A conformal image of the disc, of degree 6

The region is the image of |z| < 1 under f = z + z²/2 + z³/3 + z⁴/12 + z⁵/15 + z⁶/18. Bound the lowest eigenvalue λ of the continuum −∇² with a hard wall.

Bounds are rounded outwards (lower ones down, upper ones up). Gaps and percentages come from the printed bounds.

Here f′ = 1 + z + z² + z³/3 + z⁴/3 + z⁵/3. As (1 − z)f′ = 1 − 2z³/3 − z⁶/3 has a positive real part, f is close-to-convex and so one-to-one (Kaplan). Pulled back to the disc, with z = r exp(iθ), the problem is −∇²ψ = λ|f′|²ψ. The area is π(1 + 1/2 + 1/3 + 1/36 + 1/45 + 1/54) ≤ 1.90186π, so with j = 2.4048255…, Faber–Krahn gives λ ≥ j²/1.90186 ≥ 3.040. The trial state 1 − r² gives λ ≤ 1/(1/6 + 1/24 + 1/60 + 1/1080 + 1/1890 + 1/3024) ≤ 4.410. The torsion function solves −∇²w₁ = |f′|² term by term:

source | term of w₁ | ∫source×w₁/π
1 | (1 − r²)/4 | 4/21
r² | (1 − r⁴)/16 | 0.066890
r⁴ | (1 − r⁶)/36 | 0.034530
r⁶/9 | (1 − r⁸)/576 | 0.002352
r⁸/9 | (1 − r¹⁰)/900 | 0.001593
r¹⁰/9 | (1 − r¹²)/1296 | 0.001152
2r × cos θ | (r − r³)/4 × cos θ | 43/630
2r³ × cos θ | (r − r⁵)/12 × cos θ | 0.035174
2r⁵/3 × cos θ | (r − r⁷)/72 × cos θ | 0.007179
2r⁷/9 × cos θ | (r − r⁹)/360 × cos θ | 0.001619
2r⁹/9 × cos θ | (r − r¹¹)/540 × cos θ | 0.001169
2r² × cos 2θ | (r² − r⁴)/6 × cos 2θ | 43/2268
2r⁴/3 × cos 2θ | (r² − r⁶)/48 × cos 2θ | 0.003850
2r⁶/3 × cos 2θ | (r² − r⁸)/90 × cos 2θ | 0.002595
2r⁸/9 × cos 2θ | (r² − r¹⁰)/432 × cos 2θ | 0.000623
2r³/3 × cos 3θ | (r³ − r⁵)/24 × cos 3θ | 1/672
2r⁵/3 × cos 3θ | (r³ − r⁷)/60 × cos 3θ | 0.001012
2r⁷/3 × cos 3θ | (r³ − r⁹)/108 × cos 3θ | 0.000734
2r⁴/3 × cos 4θ | (r⁴ − r⁶)/30 × cos 4θ | 1/1575
2r⁶/3 × cos 4θ | (r⁴ − r⁸)/72 × cos 4θ | 0.000457
2r⁵/3 × cos 5θ | (r⁵ − r⁷)/36 × cos 5θ | 1/4536

The last column adds up to m₁ ≤ 0.44097. The disc with the same torsional rigidity πm₁ has a lower level (Kohler-Jobin), so λ ≥ j²/√(8m₁) ≥ 3.0790. Iterate −∇²wₙ₊₁ = |f′|²wₙ exactly, with mₙ = ∫|f′|²wₙ/π and m₀ = area/π. Then wₙ has the energy m₂ₙ₋₁/m₂ₙ, an upper bound, and the variance m₂ₙ₋₂/m₂ₙ − (m₂ₙ₋₁/m₂ₙ)². From below, Payne–Rayner's (∫ψ)² ≥ (4π/λ)∫ψ² gives λ²ⁿ⁺¹ ≥ 4/m₂ₙ, and Temple can use λ₂ ≥ 6.08, twice Faber–Krahn's bound (Krahn–Szegő).

n | m₂ₙ₋₁ | m₂ₙ | variance | Payne–Rayner | Temple | upper | Temple's gap/upper | time so far
1 | 0.440962 | 0.137453 | 3.545 | 3.0758 | 1.973 | 3.2081 | 38% | 4 ms
2 | 0.0442251 | 0.0143020 | 0.049 | 3.0855 | 3.075 | 3.0923 | 0.56% | 20 ms
3 | 0.00462935 | 0.00149871 | 0.00163 | 3.0865 | 3.08834 | 3.08889 | 0.018% | 80 ms

The best mixtures of the first two, three and four iterates put λ in [3.0815, 3.0893], [3.088742, 3.088763] and [3.088761, 3.088762]. Against the last upper bound, Faber–Krahn is 1.6% too low, and Kohler-Jobin 0.32%.